Counting the levels of a Cornell potential with a Gaussian contact term for bottomonium

In the continuum in three dimensions, H = −0.2∇² + V(r), in GeV and GeV⁻¹, for two quarks of mass 5, with V(r) = −0.5/r + 0.18r − 0.6e^(−r²). For E = 1.4, 1.1 and 0.8, limit the number N(ℓ) of levels below E with angular momentum ℓ, and the total Σ(2ℓ + 1)N(ℓ).

Limits and their constants are rounded outwards to the digits shown (lower ones down, upper ones up), before being turned into whole counts. The tables' limits and the percentages come from the printed numbers.

In t = ln r, N(ℓ) counts the levels of −d²/dt² − q below −λ², where λ = ℓ + ½ and q = r²(E − V)/0.2. At E = 1.4, q = 2.5r + 7r² − 0.9r³ + 3r²e^(−r²), which peaks at r ≈ 5.4 and vanishes at 8.12. As q ≤ 75.92 ≤ 9.5², only ℓ ≤ 8 can count (Hardy). Each nodal interval needs its own share of ∫q₊^p dt, where q₊ = max(q, 0) (Bargmann for p = 1, otherwise Glaser–Martin–Grosse–Thirring):
∫q₊ dt ≈ 91.954, times 1/2, gives N ≤ 45.98/λ
∫q₊² dt ≈ 4580.9, times 3/16, gives N ≤ 859.0/λ³
∫q₊⁴ dt ≈ 1.8036×10⁷, times 945/8192, gives N ≤ 2081000/λ⁷
∫√q₊ dt ≈ 17.286, times 2/π, gives N ≤ 11.01, as V is monotonic (Calogero–Cohn)
Solvable wells in t, with y ∝ r^b, give both limits. Morse's c + A(2y − y²) has ⌈(√A − √(λ² − c))/|b| − ½⌉ levels. A negative count means none. Interval arithmetic proves:
(a) Aimed at ℓ = 0, y = (r/5.4)² allows q ≥ 75(2y − y²), so N ≥ ⌈3.830 − λ/2⌉.
(b) Aimed at ℓ = 0, y = (r/5.4)^(3/2) allows q ≤ 0.03 + 77(2y − y²), so N ≤ ⌈5.350 − 2√(λ² − 0.03)/3⌉.
The table has the three integral limits that depend on λ, which are to be rounded down, and the lettered ones, which are to be rounded up. Then come the range that all the limits prove, Calogero and Cohn's included, and the true N from a validated node count.
ℓ | p=1 | p=2 | p=4 | (a) | (b) | proved | N
0 | 91.96 | 6880 | 267000000 | 3.58 | 5.04 | 4–6 | 5
1 | 30.7 | 255 | 122000 | 3.08 | 4.36 | 4–5 | 4
2 | 18.4 | 54.98 | 3410 | 2.58 | 3.69 | 3–4 | 4
3 | 13.2 | 20.1 | 324 | 2.08 | 3.02 | 3–4 | 3
4 | 10.3 | 9.43 | 55.7 | 1.58 | 2.36 | 2–3 | 3
5 | 8.36 | 5.17 | 13.7 | 1.08 | 1.69 | 2 | 2
6 | 7.08 | 3.13 | 4.25 | 0.58 | 1.02 | 1–2 | 1
7 | 6.14 | 2.04 | 1.56 | 0.08 | 0.36 | 1 | 1
8 | 5.41 | 1.40 | 0.65 | −0.42 | −0.31 | 0 | 0
The total, 135, is bracketed by 4 + 12 + 15 + 21 + 18 + 22 + 13 + 15 = 120 and 6 + 15 + 20 + 28 + 27 + 22 + 26 + 15 = 159. For ℓ ≤ 8, Bargmann alone allows 806, and all the integrals 366. Numerically, as λ rises from ½, N drops at λ ≈ 1.36, 2.91, 4.51, 6.19 and 7.87. These have Σλ ≈ 22.84 and Σλ³ ≈ 843.5, which are 50% and 98% of their Lieb–Thirring limits, 45.98 and 859.0.

At E = 1.1, q = 2.5r + 5.5r² − 0.9r³ + 3r²e^(−r²), which peaks at r ≈ 4.3 and vanishes at 6.54. As q ≤ 40.89 ≤ 6.5², only ℓ ≤ 5 can count. The integrals are about 51.554, 1369.2, 1549400 and 13.293, so N ≤ 25.78/λ, 256.8/λ³, 178800/λ⁷ and 8.47.
(a) Aimed at ℓ = 0, y = (r/4.3)² allows q ≥ 40(2y − y²), so N ≥ ⌈2.662 − λ/2⌉.
(b) Aimed at ℓ = 0, y = (r/4.3)^(3/2) allows q ≤ 0.05 + 41(2y − y²), so N ≤ ⌈3.769 − 2√(λ² − 0.05)/3⌉.
ℓ | p=1 | p=2 | p=4 | (a) | (b) | proved | N
0 | 51.6 | 2060 | 22900000 | 2.41 | 3.48 | 3–4 | 4
1 | 17.2 | 76.1 | 10500 | 1.91 | 2.79 | 2–3 | 3
2 | 10.4 | 16.5 | 293 | 1.41 | 2.11 | 2–3 | 2
3 | 7.37 | 5.99 | 27.8 | 0.91 | 1.45 | 1–2 | 2
4 | 5.73 | 2.82 | 4.79 | 0.41 | 0.78 | 1 | 1
5 | 4.69 | 1.55 | 1.18 | −0.09 | 0.11 | 0–1 | 1
The total, 57, is bracketed by 3 + 6 + 10 + 7 + 9 = 35 and 4 + 9 + 15 + 14 + 9 + 11 = 62.

At E = 0.8, q = 2.5r + 4r² − 0.9r³ + 3r²e^(−r²), which peaks at r ≈ 3.2 and vanishes at 5.00. As q ≤ 19.49 ≤ 4.5², only ℓ ≤ 3 can count. The integrals are about 26.500001, 333.89, 84445 and 9.8643, so N ≤ 13.26/λ, 62.61/λ³, 9742/λ⁷ and 6.28.
(a) Aimed at ℓ = 2, y = (r/2.9)^(3/2) allows q ≥ −4.08 + 22(2y − y²), so N ≥ ⌈2.626 − 2√(λ² + 4.08)/3⌉.
(b) Aimed at ℓ = 0, y = (r/2.4)^(3/2) allows q ≥ −0.01 + 14(2y − y²), so N ≥ ⌈1.994 − 2√(λ² + 0.01)/3⌉.
(c) Aimed at ℓ = 0, y = (r/3.2)^(3/2) allows q ≤ 0.1 + 22(2y − y²), so N ≤ ⌈2.627 − 2√(λ² − 0.1)/3⌉.
ℓ | p=1 | p=2 | p=4 | (a) | (b) | (c) | proved | N
0 | 26.6 | 501 | 1250000 | 1.23 | 1.65 | 2.37 | 2–3 | 3
1 | 8.84 | 18.6 | 571 | 0.94 | 0.99 | 1.65 | 1–2 | 2
2 | 5.31 | 4.01 | 15.97 | 0.48 | 0.32 | 0.98 | 1 | 1
3 | 3.79 | 1.47 | 1.52 | −0.07 | −0.35 | 0.31 | 0–1 | 1
The total, 21, is bracketed by 2 + 3 + 5 = 10 and 3 + 6 + 5 + 7 = 21.